Bound states of a network with six attractive vertices and four leads

The wires are AB, BC, CF of length 1; EH of length 2; AF, BD, CE, DH, EG of length 3. Half-infinite leads start at E and G (three of them). A continuous ψ has the energy ∫ψ′² + Σαψ(vertex)², with α = −3/2 at A and F; α = −1 at B and H; α = −1/2 at D and E; α = 0 at C and G. Count the levels λ = −κ² below the continuum, and bound them.

Bounds on λ and κ are rounded outwards (lower ones down, upper ones up), and for the supersolution κ coth κℓ is rounded down and κ/sinh κℓ up. Percentages and factors come from the printed bounds, and are rounded up.

For given vertex values, named after the vertices, the least energy is approached with ψ linear on the wires and nearly constant on the leads:

−A²/6 + 4B²/3 + 7C²/3 + D²/6 + 2E²/3 − F²/6 + G²/3 − H²/6 − 2AB − 2AF/3 − 2BC − 2BD/3 − 2CE/3 − 2CF − 2DH/3 − 2EG/3 − EH
= (1/3)(G − E)² − (1/6)(A + 6B + 2F)² + (1/6)(D − 2B − 2H)² + (1/3)(E − C − 3H/2)² + (1/2)(F + 4B − 2C)² − (4/3)(B − 9C/4 + H/2)² + (27/4)(C − 8H/27)² − (199/108)H².

With three negative squares, there are exactly three negative levels.

Cutting every wire at its midpoint lowers all levels, and forcing ψ = 0 at a vertex's neighbours raises the lowest. Either way, each attractive vertex is left at the centre of a star, whose κ solves one equation.

vertex | cut star | pinned star
A, F | κ[tanh(κ/2) + tanh(3κ/2)] = 3/2, κ ≤ 1.065 | κ[coth(κ) + coth(3κ)] = 3/2, κ ≥ 0.363
B | κ[2 tanh(κ/2) + tanh(3κ/2)] = 1, κ ≤ 0.693 | unbound: Σ1/ℓ = 7/3 ≥ 1
D | κ[2 tanh(3κ/2)] = 1/2, κ ≤ 0.436 | unbound: Σ1/ℓ = 2/3 ≥ 1/2
E | κ[1 + tanh(κ) + 2 tanh(3κ/2)] = 1/2, κ ≤ 0.254 | unbound: Σ1/ℓ = 7/6 ≥ 1/2
H | κ[tanh(κ) + tanh(3κ/2)] = 1, κ ≤ 0.714 | κ[coth(2κ) + coth(3κ)] = 1, κ ≥ 0.323

So −1.14 ≤ λ₁ ≤ −0.131.

For given vertex values, the least energy plus κ²∫ψ² is a quadratic form. Its matrix Q has the diagonal α + κ×(leads) + Σκ coth κℓ and the off-diagonals −κ/sinh κℓ. At κ = 0.85, (κ coth κℓ, κ/sinh κℓ) is (1.229, 0.890) for ℓ = 1; (0.908, 0.322) for ℓ = 2; (0.860, 0.134) for ℓ = 3. Rounded down and applied to (50, 27, 18, 4, 2, 39, 1, 2), Q gives

A: 0.589×50 − 0.890×27 − 0.134×39 = 0.194
B: 2.318×27 − 0.890×(50 + 18) − 0.134×4 = 1.53
C: 3.318×18 − 0.890×(27 + 39) − 0.134×2 = 0.716
D: 1.220×4 − 0.134×(27 + 2) = 0.994
E: 2.978×2 − 0.134×(18 + 1) − 0.322×2 = 2.766
F: 0.589×39 − 0.134×50 − 0.890×18 = 0.251
G: 3.410×1 − 0.134×2 = 3.142
H: 0.768×2 − 0.134×4 − 0.322×2 = 0.356

Such a positive vector with no negative row (a supersolution) makes Q positive semidefinite, so λ₁ ≥ −0.7225. In general Q has one negative pivot for each level below −κ². Take the pivots from A to H.

At κ = 0.841 they are 0.577, 0.927, 2.45, 1.18, 2.94, 0.0015, 3.36, 0.513, and at 0.84 the negative one is F's −0.0051, so −0.7073 ≤ λ₁ ≤ −0.7056.
At κ = 0.496 they are 0.130, −5.38, 2.88, 0.608, 1.73, 0.106, 2.00, 0.0019, and at 0.495 the negative ones are B's −5.4 and H's −0.00033, so −0.24602 ≤ λ₂ ≤ −0.24502.
At κ = 0.429 they are 0.060, −14.0, 2.69, 0.504, 1.52, −0.0026, 1.79, 0.024, and at 0.428 the negative ones are B's −14, F's −0.0041 and H's −0.038, so −0.18405 ≤ λ₃ ≤ −0.18318.

Against those upper bounds, κ² of the deepest cut stars overstates the binding energies by at most 61%, a factor of 4.7 and a factor of 2.8, and the supersolution, with κ set just above the numerical ground state's, overstates the first by at most 2.4%.

With R the inverse of the zero-energy form's matrix, changing one α by −1/Rᵥᵥ makes that form singular, and a level passes through zero.

vertex | α | Rᵥᵥ | the count becomes
A | −3/2 | −270/199 | 2 for α ≥ −103/135 ≈ −0.763
B | −1 | −3/199 | 2 for α ≥ 196/3
C | 0 | 20/199 | 4 for α < −199/20 ≈ −9.95
D | −1/2 | 606/199 | 4 for α < −251/303 ≈ −0.828
E | −1/2 | 278/199 | 4 for α < −169/139 ≈ −1.22
F | −3/2 | −546/199 | 2 for α ≥ −310/273 ≈ −1.14
G | 0 | 875/199 | 4 for α < −199/875 ≈ −0.227
H | −1 | −108/199 | 2 for α ≥ 91/108 ≈ 0.843